Density-matrix bounds for BrNCO as O–C–N bends, (8e, 8o)

The model geometry is planar Cs, with these bond lengths in Å: C–O 1.16; C–N 1.22; N–Br 1.81. Angles: O–C–N 180°, Br–N–C 131°. From there the angle O–C–N is set to θ = 105°, 120°, 135°, 150°, 165° and 180°, the two arms turning rigidly in the molecular plane, so that the dihedral Br–N–C–O is 0°. At each point H is the Coulomb Hamiltonian of 8 electrons in the 8 natural orbitals of a ¹A′ CASSCF/cc-pVDZ solution, with 24 inner orbitals (18 a′, 6 a″) kept full. This finite model is defined by its integrals in double precision, and its lower bounds say nothing about the continuum.

Orbitals at 165° (Cs labels; main atomic weights):
1 (a′): σ(C–N); N 2p 58%, C 2s 19%
2 (a′): σ(C–O); O 2p 63%, C 2p 23%
3 (a″): π(C–O); O 2p 81%, C 2p 12%
4 (a′): in-plane π(C–O); O 2p 73%, C 2p 20%
5 (a′): in-plane π*(C–O, C–N); C 2p 54%, O 2p 23%, non-valence 12%
6 (a″): π*(C–O, C–N); C 2p 47%, N 2p 16%, non-valence 22%
7 (a′): σ*(C–O); C 2s 43%, O 2p 19%, O 2s 11%, non-valence 10%
8 (a′): σ*(C–N); C 2p 27%, N 2s 18%, N 2p 15%, non-valence 26%

E(θ) is H's lowest singlet eigenvalue, in millihartree (mEh) from −2739.511 hartree. The correlation energy will mean its depth below the restricted Hartree–Fock solution of H that is reached from Φ, the closed-shell determinant of these orbitals with most weight in that state. How do the lower bounds hold up along this path, and do MP2 or coupled cluster fall below them?

Energy bounds are rounded outwards (lower ones down, upper ones up), and MP2, CCSD and CCSD(T) energies towards E. The bounds' gaps, and the percentages that follow, come from the printed numbers.

⟨H⟩ is linear in the one- and two-electron density matrices (the moments), so its minimum under conditions that every state obeys is a lower bound, here certified in interval arithmetic. The minimizing moments are called the optimum. With annihilators a, occupations n = a†a and their total N, ⟨B†B⟩ ≥ 0 for any linear combination B of monomials aa (D), a†a† (Q) or a†a (G). For aaa (T1) or a†aa (T2), the three-electron terms cancel in ⟨B†B + BB†⟩ ≥ 0. The moments are spin-invariant, and obey the sum rules ⟨X(N − 8)⟩ = ⟨XS_z⟩ = 0 for X = 1 or a†a.

Full CI gives the trial state Ψ (¹A′), which is numerically exact, so the gaps below are the lower bounds' own slack.
θ | natural occupations | weight of Φ | correlation energy | E ≤
105° | 1.99 1.98 1.97 1.83 0.17 0.03 0.02 0.01 | 0.89 | 159 | 76.184
120° | 1.99 1.98 1.97 1.90 0.10 0.03 0.02 0.01 | 0.92 | 145 | −3.448
135° | 1.99 1.98 1.97 1.93 0.07 0.03 0.02 0.01 | 0.94 | 136 | −63.267
150° | 1.99 1.98 1.97 1.95 0.05 0.03 0.02 0.01 | 0.95 | 132 | −104.567
165° | 1.99 1.98 1.97 1.96 0.04 0.03 0.02 0.01 | 0.95 | 130 | −130.931
180° | 1.98 1.98 1.97 1.96 0.05 0.03 0.02 0.01 | 0.94 | 131 | −144.881

Lower bounds, with each gap as a share of the correlation energy:
θ | DQ | DQG | DQG+T1 | DQG+T1+T2
105° | −608 (430%) | 60.87 (9.6%) | 69.49 (4.2%) | 75.606 (0.36%)
120° | −661 (453%) | −15.50 (8.3%) | −8.72 (3.6%) | −4.000 (0.38%)
135° | −704 (471%) | −73.12 (7.2%) | −67.59 (3.2%) | −63.801 (0.39%)
150° | −737 (479%) | −112.60 (6.1%) | −108.33 (2.9%) | −105.078 (0.39%)
165° | −763 (486%) | −137.89 (5.4%) | −134.46 (2.7%) | −131.421 (0.38%)
180° | −769 (476%) | −150.86 (4.6%) | −148.19 (2.5%) | −145.321 (0.34%)
mean seconds | 0.1 | 0.2 | 0.5 | 4.2

Next is the DQG optimum, uncertified. An eigenvalue is the least value of a condition's mean square over B with coefficients of norm 1 (– if above −10⁻⁵).
θ | DQG gap | largest difference from Ψ's occupations | T1 eigenvalue | T2 eigenvalue | gap closed by T1
105° | 15.314 | 0.024 | −0.0067 | −0.011 | 56%
120° | 12.052 | 0.017 | −0.0052 | −0.0081 | 56%
135° | 9.853 | 0.010 | −0.0047 | −0.0067 | 56%
150° | 8.033 | 0.0068 | −0.0045 | −0.0062 | 53%
165° | 6.959 | 0.0044 | −0.0047 | −0.0063 | 49%
180° | 5.979 | 0.0056 | −0.0036 | −0.0067 | 45%

At 105°, where the DQG gap is largest in mEh, Ψ has the leading weights |22220000⟩ 0.889, |22202000⟩ 0.073, |22111100⟩ 0.0076 (digits are occupations of that point's natural orbitals, in order). The DQG optimum violates T2, for example on orbitals 3 [mixed π], 4 [in-plane π(C–O)] and 6 [π*(C–O, C–N)]. Take B₁ = a†₄↓a₄↑a₃↑ and B₂ = a†₆↓a₆↑a₃↑ (braces are anticommutators).
rounded mean of | Ψ | DQG
{B₁†, B₁} = n₃↑n₄↑(1−n₄↓) + (1−n₃↑)(1−n₄↑)n₄↓ = n₄↓ + n₃↑n₄↑ − n₃↑n₄↓ − n₄↑n₄↓ | 0.0061 | 0.0016
{B₂†, B₂} = n₃↑n₆↑(1−n₆↓) + (1−n₃↑)(1−n₆↑)n₆↓ | 0.0012 | −0.0006
{B₁†, B₂} = [n₃↑ + (1−n₃↑)]a†₄↑a†₆↓a₆↑a₄↓ = a†₄↑a†₆↓a₆↑a₄↓ | 0.0013 | 0.0028
The last column's −0.0006 for B₂ is already impossible, and the cross term makes it worse. For B = B₁ − B₂, ⟨B†B + BB†⟩ = 0.0016 − 0.0006 − 2×0.0028 = −0.0046, against 0.0047 in Ψ. Alone, this 2×2 block gives E ≥ 61.03, closing 1.0% of the gap.

That optimum also violates T1, for example on orbitals 2 [σ(C–O, C–N)], 3 [mixed π] and 6 [π*(C–O, C–N)]. For B = a₆↑a₃↑a₂↑, {B†, B} = n₂↑n₃↑n₆↑ + (1−n₂↑)(1−n₃↑)(1−n₆↑) = 1 − n₂↑ − n₃↑ − n₆↑ + n₂↑n₃↑ + n₂↑n₆↑ + n₃↑n₆↑ has the mean 0.0007 in Ψ, but −0.0015 in that optimum. Alone, this inequality gives E ≥ 60.98, closing 0.7% of the gap.

At 165°, Ψ has the leading weights |22220000⟩ 0.948, |22111100⟩ 0.012, |22202000⟩ 0.010. The DQG optimum violates T1, for example on orbitals 1 [σ(C–N)], 5 [in-plane π*(C–O, C–N)], 7 [σ*(C–O)] and 8 [σ*(C–N)]. Take B₁ = a₈↑a₅↑a₁↓ and B₂ = a₈↑a₇↑a₁↓.
rounded mean of | Ψ | DQG
{B₁†, B₁} = n₁↓n₅↑n₈↑ + (1−n₁↓)(1−n₅↑)(1−n₈↑) = 1 − n₁↓ − n₅↑ − n₈↑ + n₁↓n₅↑ + n₁↓n₈↑ + n₅↑n₈↑ | 0.0017 | 0.0000
{B₂†, B₂} = n₁↓n₇↑n₈↑ + (1−n₁↓)(1−n₇↑)(1−n₈↑) | 0.0009 | −0.0002
{B₁†, B₂} = [n₁↓n₈↑ − (1−n₁↓)(1−n₈↑)]a†₅↑a₇↑ = −(1 − n₁↓ − n₈↑)a†₅↑a₇↑ | 0.0010 | 0.0010
The last column's −0.0002 for B₂ is already impossible, and the cross term makes it worse. For B = B₁ − B₂, ⟨B†B + BB†⟩ = 0.0000 − 0.0002 − 2×0.0010 = −0.0022, against 0.0006 in Ψ. Alone, this 2×2 block gives E ≥ −137.71, closing 2.6% of the gap.

That optimum also violates T2, for example on orbitals 3 [π(C–O)], 6 [π*(C–O, C–N)] and 7 [σ*(C–O)]. Take B₁ = a†₃↓a₇↓a₆↑ and B₂ = a†₇↑a₆↑a₃↑.
rounded mean of | Ψ | DQG
{B₁†, B₁} = (1−n₃↓)n₆↑n₇↓ + n₃↓(1−n₆↑)(1−n₇↓) = n₃↓ − n₃↓n₆↑ − n₃↓n₇↓ + n₆↑n₇↓ | 0.9669 | 0.9685
{B₂†, B₂} = n₃↑n₆↑(1−n₇↑) + (1−n₃↑)(1−n₆↑)n₇↑ | 0.0011 | −0.0003
{B₁†, B₂} = −[n₆↑ + (1−n₆↑)]a†₇↑a†₇↓a₃↓a₃↑ = −a†₇↑a†₇↓a₃↓a₃↑ | 0.0130 | 0.0290
The last column's −0.0003 for B₂ is already impossible, and the cross term makes it worse. For B = B₁ − 20B₂, ⟨B†B + BB†⟩ = 0.9685 − 400×0.0003 − 40×0.0290 = −0.3115, against 0.8869 in Ψ. Alone, this 2×2 block gives E ≥ −137.84, closing 0.7% of the gap.

At 180°, Ψ has the leading weights |22220000⟩ 0.944, |22111100⟩ 0.011, |22202000⟩ 0.0081. The DQG optimum violates T1, for example on orbitals 1 [mixed], 3 [mixed π] and 6 [π*(C–O, C–N)]. For B = a₆↑a₃↑a₁↓, {B†, B} = n₁↓n₃↑n₆↑ + (1−n₁↓)(1−n₃↑)(1−n₆↑) = 1 − n₁↓ − n₃↑ − n₆↑ + n₁↓n₃↑ + n₁↓n₆↑ + n₃↑n₆↑ has the mean 0.0007 in Ψ, but −0.0014 in that optimum. Alone, this inequality gives E ≥ −150.82, closing 0.7% of the gap.

MP2, CCSD (iterated from the CISD amplitudes) and CCSD(T) are floating-point values for the same H, on the restricted Hartree–Fock solution that Φ relaxes to.
θ | HOMO–LUMO gap (hartree) | MP2 | CCSD | CCSD(T)
105° | 0.58 | 93.6 | 79.3 | 77.64
120° | 0.68 | 5.5 | −1.0 | −2.28
135° | 0.80 | −57.8 | −61.30 | −62.32
150° | 0.91 | −100.3 | −102.85 | −103.72
165° | 0.99 | −126.6 | −129.29 | −130.14
180° | 0.86 | −139.1 | −142.95 | −144.11
All the values shown lie above the upper bounds, and so above E.

One point's lower bound and another's upper bound enclose E(105°) − E(180°), which the trial energies put at 221.065.
conditions | at least | at most | width over that
DQG | 60.87 − (−144.881) = 205.751 | 76.184 − (−150.86) = 227.044 | 9.6%
DQG+T1 | 69.49 − (−144.881) = 214.371 | 76.184 − (−148.19) = 224.374 | 4.5%
DQG+T1+T2 | 75.606 − (−144.881) = 220.487 | 76.184 − (−145.321) = 221.505 | 0.46%
DQG proves that 180° is the lowest of these points in this orbital space, whereas DQ cannot rule out 105°, 120°, 135°, 150° or 165°.